An infinite sheet of corner-sharing squares of CdH₂, with a cell of 8.2 bohr and model ions

The sheet has two perpendicular axes of 8.2 bohr, and each cell holds Cd at (0, 0, 0) and H at (1/2, 0, 0), (0, 1/2, 0), given as two fractions of those axes and a height z in bohr. The atoms are clamped model ions, with Z = 2, r_c = 1 for Cd, and Z = 1, r_c = 0 for H (a bare nucleus). They repel as point charges, and attract an electron by −Z[erf(2r/r_c + 2) + erf(2r/r_c − 2)]/2r. Electrons, N = 4 per cell, move in all of three-dimensional space with kinetic energy p²/2 and repulsion 1/r (atomic units). Bound the ground-state energy per cell, e, in the limit of large periodic supercells. Then do the same for a second geometry (trigonal-prismatic (1H) layer), with N = 4. That sheet has two axes of 6.1 bohr at 120°, and each cell holds Cd at (0, 0, 0) and H at (1/3, 2/3, 2.6), (1/3, 2/3, −2.6), given as two fractions of those axes and a height z in bohr.

Bounds are rounded outwards (lower ones down, upper ones up). Gaps, percentages and bounds on energy differences come from the printed numbers.

From below. Replace the repulsion by erf(r/s)/r with s = 2.5, which is smaller and has a positive Fourier transform. Its energy then lies above its tangent at any reference charge (Onsager). Neutralize each ion by Gaussian clouds ∝ exp(−r²/w²), with the charges Cd 1.1 (w = 2.7) + 0.9 (w = 2.6); H 0.6 (w = 0.51) + 0.4 (w = 0.77). The electrons become independent, and a cloud of charge q adds q erf(r/√(w² + s²))/r to its ion's potential, which makes it short-ranged:

r | 0.8 | 2 | 3 | 5 | 7
Cd | −0.11 | −0.44 | −0.16 | −0.021 | −0.0019
H | −0.83 | −0.14 | −0.033 | −0.0012 | ≈ 0

The constants per cell are −N/(s√π) = −0.9027 for the electrons' self-energy, −0.9258 for the clouds', and 0.2409 from the leftover repulsions Σqq′ erfc(d/√(w² + w′² + s²))/d between sites at distance d. They come from these pairs, at unrounded d:

pair | d | number per cell | energy
Cd–H | 4.100 | 4 | 0.2286
H–H | 5.798 | 4 | 0.0014
Cd–Cd | 8.200 | 2 | 0.0099
Cd–H | 9.168 | 8 | 0.0008
others | – | – | 0.0002

Neumann walls can only lower the levels, so cut space at a centred slab of thickness 12. Outside it the potential exceeds −0.0072, so nothing there lies below the Fermi level, −0.204. Each screened ion's potential is negative from the walls on, so adding its mirror images lowers the potential inside and makes it periodic. Those bands are certified with 4402 cosine and plane waves, where a Schur complement for the others costs 0.022, and on 64 k-points, where concavity in k costs 0.0092. With both allowances they sum to at least −1.0961, and the occupied ones, with all but the farthest waves' part of that complement, are:

band | parity | near k = 0 | sampled range | electrons | energy
1 | even in z | −0.336 | −0.336 to −0.262 | 2 | −0.6068
2 | even in z | −0.204 | −0.256 to −0.204 | 2 | −0.4765
The energies total −1.0833. Concavity, the farthest waves and rounding take off another 0.0128.

From above. Take Bloch orbitals that vanish on the walls (4161 waves, periodic parts frozen around each of 16 k-points). Confining the electric field to the slab can only raise its energy (Thomson), which bounds the electrostatics by an Ewald sum over mirror images, whose cores only repel. The freezing damps exchange at separation r by no more than a factor 1 − (r/18)², and what lies beyond is negative and dropped.

trial state | kinetic | ions and Hartree ≤ | exchange ≤ | e ≤ | time
unpolarized | 1.2344 | −2.3117 | −0.8717 | −1.949 | 5 s

The lower bound depends on the clouds as follows, each with its own s. The sums list the three constants in the order above, and gaps are relative to the trial state's exchange energy.

clouds | s | constants + bands | e ≥ | gap to −1.949, over 0.8717 | time
points (w = 0) | 3 | −0.7523 − 1.1284 + 0.1084 − 1.0379 | −2.811 | 99% | 44 s
Cd 2 (w = 2.7); H 1 (w = 0.65) | 2.5 | −0.9027 − 0.9181 + 0.2489 − 1.1119 | −2.684 | 84% | 43 s
Cd 1.1 (w = 2.7) + 0.9 (w = 2.6); H 0.6 (w = 0.51) + 0.4 (w = 0.77) | 2.5 | −0.9027 − 0.9258 + 0.2409 − 1.0961 | −2.684 | 84% | 37 s

At fixed clouds, s trades two losses, measured here in the best trial state: the dropped repulsion erfc(r/s)/r, mirror images included, and the energy of the density's fluctuations about its mean.

s | dropped repulsion | fluctuations | constants + bands | e ≥
1.1 | 0.0975 | 1.27 | −2.0516 − 1.3794 + 0.0982 − 0.1999 | −3.533
1.8 | 0.216 | 0.574 | −1.2538 − 1.1050 + 0.1539 − 0.5926 | −2.798
2.5 | 0.358 | 0.314 | −0.9027 − 0.9258 + 0.2409 − 1.0961 | −2.684
3.1 | 0.498 | 0.206 | −0.7280 − 0.8135 + 0.3409 − 1.5294 | −2.730
3.8 | 0.683 | 0.137 | −0.5939 − 0.7116 + 0.4865 − 2.0395 | −2.859

The walls can also be moved in. The spreads are the electrons' uncertified rms z.

slab | potential outside ≥ | e ≥ (Neumann) | spread | e ≤ (Dirichlet) | spread
7 | −0.14 | −2.740 | 1.19 | −1.889 | 1.03
10 | −0.024 | −2.687 | 1.12 | −1.944 | 1.18
12 | −0.0072 | −2.684 | 1.10 | −1.949 | 1.21

So −2.684 ≤ e ≤ −1.949, a gap of 0.184 per electron. Per cell it is 84% of the trial exchange energy and 38% of the upper bound's size. Narrowing the slab to 7 costs 0.056 below and 0.060 above. At s = 2.5 the two losses make up 48.7% and 42.7% of the gap, and the band sum's allowances 4.2%, which leaves 4.4% for the rest.

The second sheet. With s = 2.3 and the clouds Cd 2 (w = 2.8); H 1 (w = 0.94), the pair terms include 0.2691 from 6 Cd–H at 4.378, 0.0011 from 1 H–H at 5.200, 0.1172 from 3 Cd–Cd at 6.100, 0.0011 from 6 H–H at 6.100 and 0.0073 from 6 Cd–H at 7.508. In a slab of 14, the floor outside is −0.0054 and the bands fill to −0.210:

band | parity | near k = 0 | sampled range | electrons | energy
1 | even in z | −0.431 | −0.431 to −0.290 | 2 | −0.7077
2 | odd in z | −0.296 | −0.296 to −0.210 | 2 | −0.4882
The energies total −1.1959. Concavity, the farthest waves and rounding take off another 0.0107.

trial state | kinetic | ions and Hartree ≤ | exchange ≤ | e ≤ | time
unpolarized | 1.2308 | −2.3028 | −0.8451 | −1.917 | 28 s

clouds | s | constants + bands | e ≥ | gap to −1.917, over 0.8451 | time
points (w = 0) | 2.8 | −0.8060 − 1.2090 + 0.0821 − 0.9300 | −2.863 | 112% | 88 s
Cd 2 (w = 2.8); H 1 (w = 0.94) | 2.3 | −0.9812 − 0.9176 + 0.3979 − 1.2066 | −2.708 | 94% | 111 s
Cd 1 (w = 2.7) + 1 (w = 2.9); H 0.6 (w = 0.64) + 0.4 (w = 1.4) | 2.3 | −0.9812 − 0.9124 + 0.4048 − 1.2188 | −2.708 | 94% | 109 s

s | dropped repulsion | fluctuations | constants + bands | e ≥
1 | 0.0820 | 1.49 | −2.2568 − 1.2309 + 0.1987 − 0.3092 | −3.599
1.6 | 0.187 | 0.724 | −1.4105 − 1.0709 + 0.2678 − 0.6577 | −2.872
2.3 | 0.356 | 0.387 | −0.9812 − 0.9176 + 0.3979 − 1.2066 | −2.708
2.9 | 0.544 | 0.253 | −0.7782 − 0.8135 + 0.5574 − 1.7379 | −2.773
3.4 | 0.736 | 0.188 | −0.6638 − 0.7415 + 0.7263 − 2.2273 | −2.907

slab | potential outside ≥ | e ≥ (Neumann) | spread | e ≤ (Dirichlet) | spread
10 | −0.11 | −2.765 | 2.49 | −1.858 | 2.21
12 | −0.025 | −2.715 | 2.41 | −1.907 | 2.31
14 | −0.0054 | −2.708 | 2.38 | −1.917 | 2.35

So −2.708 ≤ e ≤ −1.917, a gap of 0.198 per electron. Per formula unit, the second energy minus the first lies between −0.759 and 0.767, though the upper bounds alone differ by 0.032.